Lowest level of a polyomino of 16 squares with repulsive and attractive walls

· · · A · ·
· B C D · ·
E F G H I J
K L M N O ·
P · · · · ·

In the union of these 16 unit squares, a particle has the energy ∫|∇ψ|² + ∮αψ², so that ∂ψ/∂n + αψ = 0 on the boundary. Here α = −1.5 along the right of P, the bottom of LMNO and the left of A; and α = 3 on every other wall. Bound the lowest eigenvalue λ, in the continuum, and decide its sign. Where is the coarse lower bound's slack?

Bounds are rounded outwards (lower ones down, upper ones up). Gaps come from the printed numbers.

A constant ψ gives λ ≤ (3×16 − 1.5×6)/16 = 39/16. Along a straight run of squares, the energy per unit probability is at least the lowest level of an interval with the same length and end coefficients.

direction | runs | length | α at the ends | level ≥
along x | A, P | 1 | −1.5, 3 | −2.081
along x | BCD | 3 | 3, 3 | 0.741
along x | EFGHIJ | 6 | 3, 3 | 0.222
along x | KLMNO | 5 | 3, 3 | 0.308
along y | ADHN | 4 | −1.5, 3 | −2.250
along y | BFL, CGM | 3 | −1.5, 3 | −2.250
along y | EKP | 3 | 3, 3 | 0.741
along y | IO | 2 | −1.5, 3 | −2.243
along y | J | 1 | 3, 3 | 3.906

No square's two runs are cheaper than A's, so slicing gives λ ≥ −4.331.

From above, try a piecewise bilinear ψ with these corner values:

 ·  ·  ·  0  0  ·  ·
 ·  0  0  0  0  ·  ·
 0  0  1  1  0  0  0
 0  2  3  4  3  1  0
 0  5 16 20 15  4  ·
 0  1  ·  ·  ·  ·  ·

Summed over A to P, ∫|∇ψ|² = (0 + 4 + 6 + 4 + 16 + 30 + 40 + 60 + 34 + 4 + 96 + 700 + 1308 + 1246 + 672 + 94)/6 = 719 and ∫ψ² = (0 + 4 + 12 + 4 + 16 + 96 + 202 + 174 + 52 + 4 + 156 + 1846 + 4812 + 4588 + 1506 + 124)/36 = 1133/3. The integral of ψ² is 2594/3 where α = −1.5 and 23/3 where α = 3. So λ ≤ −1665/1133 ≤ −1.469.

Hersch's method gives each shared edge its own number p, and adds p∫ψ² over that edge to the energy on one side and −p∫ψ² on the other, which changes nothing in total. Each square then separates into intervals with these Robin coefficients at their ends (α at walls), and λ is at least the lowest square's level. The table gives each interval's two coefficients and its ground state, with rounded constants and coordinates measured within the square, and adds up the exact levels, each rounded down.

square | x ends: ground state | y ends: ground state | level ≥
A | (−1.5, 3): sinh(1.44(1−x) + 0.52) | (−0.637, 3): sin(0.501(1−y) + 0.17) | −2.081 + 0.250 = −1.831
B | (3, −0.299): sin(0.959x + 0.31) | (−1.693, 3): sinh(1.66(1−y) + 0.62) | 0.919 − 2.749 = −1.830
C | (0.299, −0.037): cos(0.480x − 0.56) | (−1.494, 3): sinh(1.44(1−y) + 0.52) | 0.230 − 2.061 = −1.831
D | (0.037, 3): sin(1.22(1−x) + 0.39) | (−1.773, 0.637): cosh(1.82(1−y) + 0.37) | 1.478 − 3.307 = −1.829
E | (3, −0.786): sinh(0.288x + 0.096) | (−1.397, 3): sinh(1.32(1−y) + 0.47) | −0.084 − 1.748 = −1.832
F | (0.786, −0.432): sin(0.114x + 0.14) | (−1.377, 1.693): sinh(1.36(1−y) + 1.1) | 0.012 − 1.842 = −1.830
G | (0.432, 0.055): cos(0.661x − 0.58) | (−1.505, 1.494): cosh(1.51(1−y) + 2.8) | 0.437 − 2.267 = −1.830
H | (−0.055, 0.594): cos(0.654x + 0.084) | (−1.515, 1.773): sinh(1.50(1−y) + 1.2) | 0.427 − 2.259 = −1.832
I | (−0.594, 2.399): sin(0.486(1−x) + 0.20) | (−1.495, 3): sinh(1.44(1−y) + 0.52) | 0.235 − 2.064 = −1.829
J | (−2.399, 3): sinh(2.39(1−x) + 1.1) | (3, 3): sin(1.98y + 0.58) | −5.734 + 3.906 = −1.828
K | (3, −1.887): sinh(1.87x + 0.73) | (0.637, 1.397): cos(1.29y − 0.46) | −3.483 + 1.654 = −1.829
L | (1.887, −0.425): sin(0.663x + 0.34) | (−1.5, 1.377): cosh(1.51(1−y) + 1.6) | 0.439 − 2.270 = −1.831
M | (0.425, 0.043): cos(0.647x − 0.58) | (−1.5, 1.505): sinh(1.50(1−y) + 3.2) | 0.419 − 2.250 = −1.831
N | (−0.043, 0.557): cos(0.645x + 0.067) | (−1.5, 1.515): sinh(1.50(1−y) + 2.6) | 0.416 − 2.248 = −1.832
O | (−0.557, 3): sin(0.648(1−x) + 0.21) | (−1.5, 1.495): cosh(1.50(1−y) + 3.2) | 0.420 − 2.251 = −1.831
P | (3, −1.5): sinh(1.44x + 0.52) | (3, −0.637): sin(0.501y + 0.17) | −2.081 + 0.250 = −1.831

Hence λ ≥ −1.832, set by E, H and N. Subdividing tightens this. Each row below uses the optimal p on its grid for the lower bound, and Rayleigh–Ritz with piecewise biquadratic functions for the upper one. The best trial state's kinetic energy is 2.56. Graded parts grow as 1:3:5:… from both ends.

parts per side | numbers p | functions | lower | upper | gap/kinetic energy | time
1 | 21 | 87 | −1.831 | −1.803 | 1.1% | 10 ms
2 equal | 106 | 301 | −1.8249 | −1.8175 | 0.29% | 20 ms
4 graded | 468 | 1113 | −1.8213 | −1.8193 | 0.078% | 60 ms
8 graded | 1960 | 4273 | −1.82019 | −1.81972 | 0.018% | 0.2 s
16 graded | 8016 | 16737 | −1.81989 | −1.81976 | 0.0051% | 1.1 s

The attraction pulls λ below zero, which the bilinear trial state is the first to prove.

With undivided squares, the best p makes all 16 levels equal, and their Lagrange multipliers act as probabilities. On the best trial state the 16 inequalities have a total slack of −1.81976 − (−1.831) ≈ 0.011. The shares, uncertified, are:

square | multiplier | trial probability | slack
M | 35.2% | 35.1% | 1.2%
N | 32.3% | 33.0% | 0.2%
L | 15.1% | 14.2% | 36.2%
O | 10.8% | 11.1% | 0.2%
G | 1.7% | 1.8% | 0.1%
H | 1.6% | 1.6% | 0.5%
K | 1.1% | 0.9% | 45.6%
F | 0.8% | 0.8% | 1.8%
P | 0.5% | 0.7% | 7.2%
I | 0.5% | 0.5% | 1.2%
E | 0.2% | 0.1% | 1.3%
D | 0.1% | 0.1% | 0.6%
J | <0.1% | <0.1% | 3.5%
the other three together | 0.1% | 0.1% | 0.4%